Matching powers in a factorization for a sech-type well in three-dimensional hyperbolic space

(a) A particle in three-dimensional hyperbolic space of curvature −1 has H = −∇² + V with V = (3/4) sech²r − (27/4) sech⁴r − (9/4) sech⁶r (ħ²/2m = 1), where r is the distance from a fixed point. E₀ is its lowest energy. Choose the factorization so as to cancel as much of V as possible. Does it give E₀ exactly?
(b) As in (a), with V = −(33/4) sech⁴r − (9/4) sech⁶r.
(c) As in (a), with V = −3 sech²r − (45/4) sech⁴r − (9/4) sech⁶r.

Bounds are rounded outwards (lower ones down, upper ones up). Percentages come from the rounded numbers as printed.

(a) The ground state has no node, so work among radial states. Here ∇²ψ = ψ″ + 2ψ′ coth r, with weight sinh²r. Put y = sech²r ∈ (0, 1], so that y′ = −2y tanh r, tanh²r = 1 − y and V = 3y/4 − 27y²/4 − 9y³/4.

For real W(r), integrating ‖ψ′ + Wψ‖² by parts gives H = A†A + U, with A = d/dr + W and U = V + div W − W², where div W = W′ + 2W coth r. As A†A ≥ 0, E₀ ≥ inf U, and a number lies under U if the difference can be written with no negative term. Take W = (b + ay) tanh r, and cancel the coefficients in U of
  y³: a² − 9/4 = 0, take a = 3/2
  y²: −a² + 2ab + 3a − 27/4 = 3b − 9/2 = 0, so b = 3/2

With W = (3/2 + 3y/2) tanh r,
  div W = 3 + 3y/2 + 9y²/2 and W² = 9/4 + 9y/4 − 9y²/4 − 9y³/4
  U = 3/4
is constant. A annihilates χ = exp(−∫W), and W → 3/2 as r → ∞, so χ is normalizable. So E₀ = 3/4 exactly.

For comparison: take ψ = (1 + y)φ with φ = (sech r)^(3/2), so that ψ′/φ = (−3/2 − 7y/2) tanh r. Averaging over the normalized φ², ⟨yⁿ⁺¹⟩/⟨yⁿ⟩ = (2n + 1)/(2(n + 2)), so ⟨y⟩ = 1/4, ⟨y²⟩ = 1/8, ⟨y³⟩ = 5/64, ⟨y⁴⟩ = 7/128 and ⟨y⁵⟩ = 21/512. Then
  norm = ⟨1 + 2y + y²⟩ = 1 + 1/2 + 1/8 = 13/8
  kinetic = ⟨9/4 + 33y/4 + 7y²/4 − 49y³/4⟩ = 9/4 + 33/16 + 7/32 − 245/256 = 915/256
  potential = ⟨3y/4 − 21y²/4 − 15y³ − 45y⁴/4 − 9y⁵/4⟩ = 3/16 − 21/32 − 75/64 − 315/512 − 189/2048 = −4809/2048
and E₀ ≤ (915/256 − 4809/2048)/(13/8) = 2511/3328 < 0.7546. That is too high by 1.8% of the binding energy (0.250 below the continuum at 1).

(b) Put y = sech²r ∈ (0, 1], so that y′ = −2y tanh r, tanh²r = 1 − y and V = −33y²/4 − 9y³/4.

Take W = (b + ay) tanh r, and cancel the coefficients in U of
  y³: a² − 9/4 = 0, take a = 3/2
  y²: −a² + 2ab + 3a − 33/4 = 3b − 6 = 0, so b = 2

With W = (2 + 3y/2) tanh r,
  div W = 4 + 2y + 9y²/2 and W² = 4 + 2y − 15y²/4 − 9y³/4
  U = 0
is constant. A annihilates χ = exp(−∫W), and W → 2 as r → ∞, so χ is normalizable. So E₀ = 0 exactly.

For comparison: take ψ = (1 + y)φ with φ = sech²r, so that ψ′/φ = (−2 − 4y) tanh r. Averaging over the normalized φ², ⟨yⁿ⁺¹⟩/⟨yⁿ⟩ = 2(n + 1)/(2n + 5), so ⟨y⟩ = 2/5, ⟨y²⟩ = 8/35, ⟨y³⟩ = 16/105, ⟨y⁴⟩ = 128/1155 and ⟨y⁵⟩ = 256/3003. Then
  norm = ⟨1 + 2y + y²⟩ = 1 + 4/5 + 8/35 = 71/35
  kinetic = ⟨4 + 12y − 16y³⟩ = 4 + 24/5 − 256/105 = 668/105
  potential = ⟨−33y²/4 − 75y³/4 − 51y⁴/4 − 9y⁵/4⟩ = −66/35 − 20/7 − 544/385 − 192/1001 = −6354/1001
and E₀ ≤ (668/105 − 6354/1001)/(71/35) = 214/30459 < 0.00703. That is too high by 0.70% of the binding energy (1.00 below the continuum at 1).

(c) Put y = sech²r ∈ (0, 1], so that y′ = −2y tanh r, tanh²r = 1 − y and V = −3y − 45y²/4 − 9y³/4.

Take W = (b + ay) tanh r, and cancel the coefficients in U of
  y³: a² − 9/4 = 0, take a = 3/2
  y²: −a² + 2ab + 3a − 45/4 = 3b − 9 = 0, so b = 3

With W = (3 + 3y/2) tanh r,
  div W = 6 + 3y + 9y²/2 and W² = 9 − 27y²/4 − 9y³/4
  U = −3
is constant. A annihilates χ = exp(−∫W), and W → 3 as r → ∞, so χ is normalizable. So E₀ = −3 exactly.

For comparison: the state ψ = (sech r)^a has ⟨yⁿ⁺¹⟩/⟨yⁿ⟩ = 2(a + n − 1)/(2a + 2n + 1), and kinetic energy 3a²/(2a + 1). So ⟨H⟩ = 3a²/(2a + 1) − 6(a − 1)/(2a + 1) − 45a(a − 1)/((2a + 1)(2a + 3)) − 18a(a + 1)(a − 1)/((2a + 1)(2a + 3)(2a + 5)), which has a minimum near a = 3.82, and a = 4 gives E₀ ≤ 16/3 − 2 − 60/11 − 120/143 = −1270/429 < −2.9603. That is too high by 0.99% of the binding energy (4.00 below the continuum at 1).